Magnetization steps of spins 1 on a polyhedron of 24 triangles and 2 hexagons

All 18 sites have spin s = 1. H = Σ J Sᵢ·Sⱼ over 42 bonds:
J = 1 on the path 1–2–…–18, 1–6, 1–13, 2–13, 2–17, 2–18, 3–18, 4–7, 4–8, 4–18, 5–7, 6–12, 6–13, 7–10, 7–12, 8–10, 8–16, 8–18, 9–16, 10–12, 11–14, 12–14, 13–17, 14–17, 15–17, 16–18
Bound the lowest energy E(S) of each total spin. With M the total Sᶻ, which M are provably the ground state's in H − hM?

Bounds on E(S) are rounded outwards (lower ones down, upper ones up), and the largest ε is rounded up. Gaps, steps and percentages come from the printed numbers.

The polarized state has E(18) = 42×1 = 42. A magnon Σ uᵢS⁻ᵢ lowers this by ε if εuᵢ = Σⱼ J sⱼ(uᵢ − uⱼ). Here Σⱼ J sⱼ is 3 on {1,3,5,9,11,15}, 5 on {2,4,6,10,14,16} and 6 on {7,8,12,13,17,18}, which leads to ε(ε − 7)²(ε² − 6ε + 7)²(ε² − 12ε + 33)(ε³ − 16ε² + 73ε − 76)(ε³ − 15ε² + 69ε − 93)² = 0. The largest ε is the top root of ε³ − 16ε² + 73ε − 76, just under 8.3384. With each spin split into 2s spins 1/2, magnons are bosons whose hard cores and SᶻSᶻ repulsion (J > 0) only raise the energy, so E(18 − k) ≥ 42 − 8.3384k, and ε is the saturation field.

For S = 6, split H − 3M into solvable pieces and their symmetry images, whose minima add up to a lower bound. S(A) sums the spins on the sites A, and a ⊗ b → c gives the sizes of two spins and of their sum. M′ is a piece's own M:
  0.5 S₂·S(1,3) − M′ is least at 1 ⊗ 2 → 1: 0.5×(−3) − 1×1 = −2.5; likewise S₄·S(3,5), S₆·S(1,5), S₁₀·S(9,11), S₁₄·S(11,15) and S₁₆·S(9,15)
  0.25 S(1,2,13)² − 0.5M′ is least at spin 0: 0.25×0 − 0.5×0 = 0 [12 images]
  0.25 S(2,13,17)² − 0.5M′ is least at spin 0: 0.25×0 − 0.5×0 = 0 [12 images]
Bonds in several pieces get their full J: 2×0.5 = 1 on 1–2, 1–13, 2–13, 2–17, 7–8 (and bonds equivalent by symmetry). The pieces' fields total 2×1 + 2×0.5 = 3 on 1, 3, 5, 9, 11, 15; 1 + 4×0.5 = 3 on 2, 4, 6, 10, 14, 16; 6×0.5 = 3 on 7, 8, 12, 13, 17, 18. Subtract the squares' s(s+1) terms, 36. The sum is −6×2.5 − 36 = −51, so at M = S, E(S) ≥ −51 + 3S.

A moment bound minimizes ⟨H⟩ requiring only ⟨O†O⟩ ≥ 0 for spin polynomials O of a given degree, and that S² acts as S(S+1) in the moments used. From degree 2 it also uses two facts about a sector's lowest state: ⟨[H, Sᵢ·Sⱼ×Sₖ]⟩ = 0, and ⟨[O, [H, O]]⟩ ≥ 0 for O = Σ c Sᵢ·Sⱼ. At S = 6 the sizes are 21 (<0.1 s) and 1116 (4 s) moments. Certified bounds on E(S), with the pieces retuned for each S:
S | multiplets | magnons ≥ | pieces ≥ | degree 1 ≥ | degree 2 ≥ | trial ≤
17 | 17 | 33.661 | 33.000 | 11.077 | 33.417 | 33.662
16 | 153 | 25.323 | 24.000 | 4.236 | 25.516 | 25.869
15 | 951 | 16.984 | 15.000 | −2.202 | 18.284 | 18.749
14 | 4539 | 8.646 | 8.000 | −8.237 | 11.703 | 12.291
13 | 17,595 | 0.308 | 1.038 | −13.870 | 5.716 | 6.481
12 | 57,324 | −8.031 | −5.864 | −19.101 | 0.210 | 1.161
11 | 160,548 | −16.369 | −11.000 | −23.929 | −4.877 | −3.884
10 | 392,598 | −24.708 | −16.000 | −28.355 | −9.553 | −8.627
9 | 847,382 | −33.046 | −21.000 | −32.379 | −13.811 | −13.020
8 | 1,626,322 | −41.384 | −25.000 | −36.001 | −17.647 | −16.990
7 | 2,787,966 | −49.723 | −29.000 | −39.048 | −21.053 | −20.534
6 | 4,276,350 | −58.061 | −33.000 | −41.384 | −24.008 | −23.659
5 | 5,860,206 | −66.400 | −36.000 | −43.062 | −26.408 | −25.820
4 | 7,131,024 | −74.738 | −39.000 | −44.148 | −28.152 | −27.428
3 | 7,596,144 | −83.076 | −42.000 | −44.723 | −29.272 | −28.407
2 | 6,857,307 | −91.415 | −43.000 | −44.870 | −29.836 | −28.862
1 | 4,805,595 | −99.753 | −44.000 | −44.648 | −29.977 | −28.955
0 | 1,730,787 | −108.092 | −45.000 | −43.826 | −29.814 | −28.792

Relative to the spectrum's width, about 42 + 28.955 = 70.955, the worst gaps to the trial energies are 112% for magnons (at S = 0), 23% for pieces (at S = 0), 32% for degree 1 (at S = 17) and 1.4% for degree 2 (at S = 0).

M = S is lowest wherever its trial energy − hS is below the lower bound − hS′ of every other spin S′. That proves these steps below saturation:
  M = 16 between h = 25.869 − 18.284 = 7.585 and 33.661 − 25.869 = 7.792
  M = 17 between h = 33.662 − 25.516 = 8.146 and 42 − 33.662 = 8.338
The widest of these, at 8/9 of the full M, spans 2.5% of the saturation field. The table leaves M = 0, 1, 2, 3, 4, 5, 6, 7, 8, 9, 10, 11, 12, 13, 14 and 15 undecided.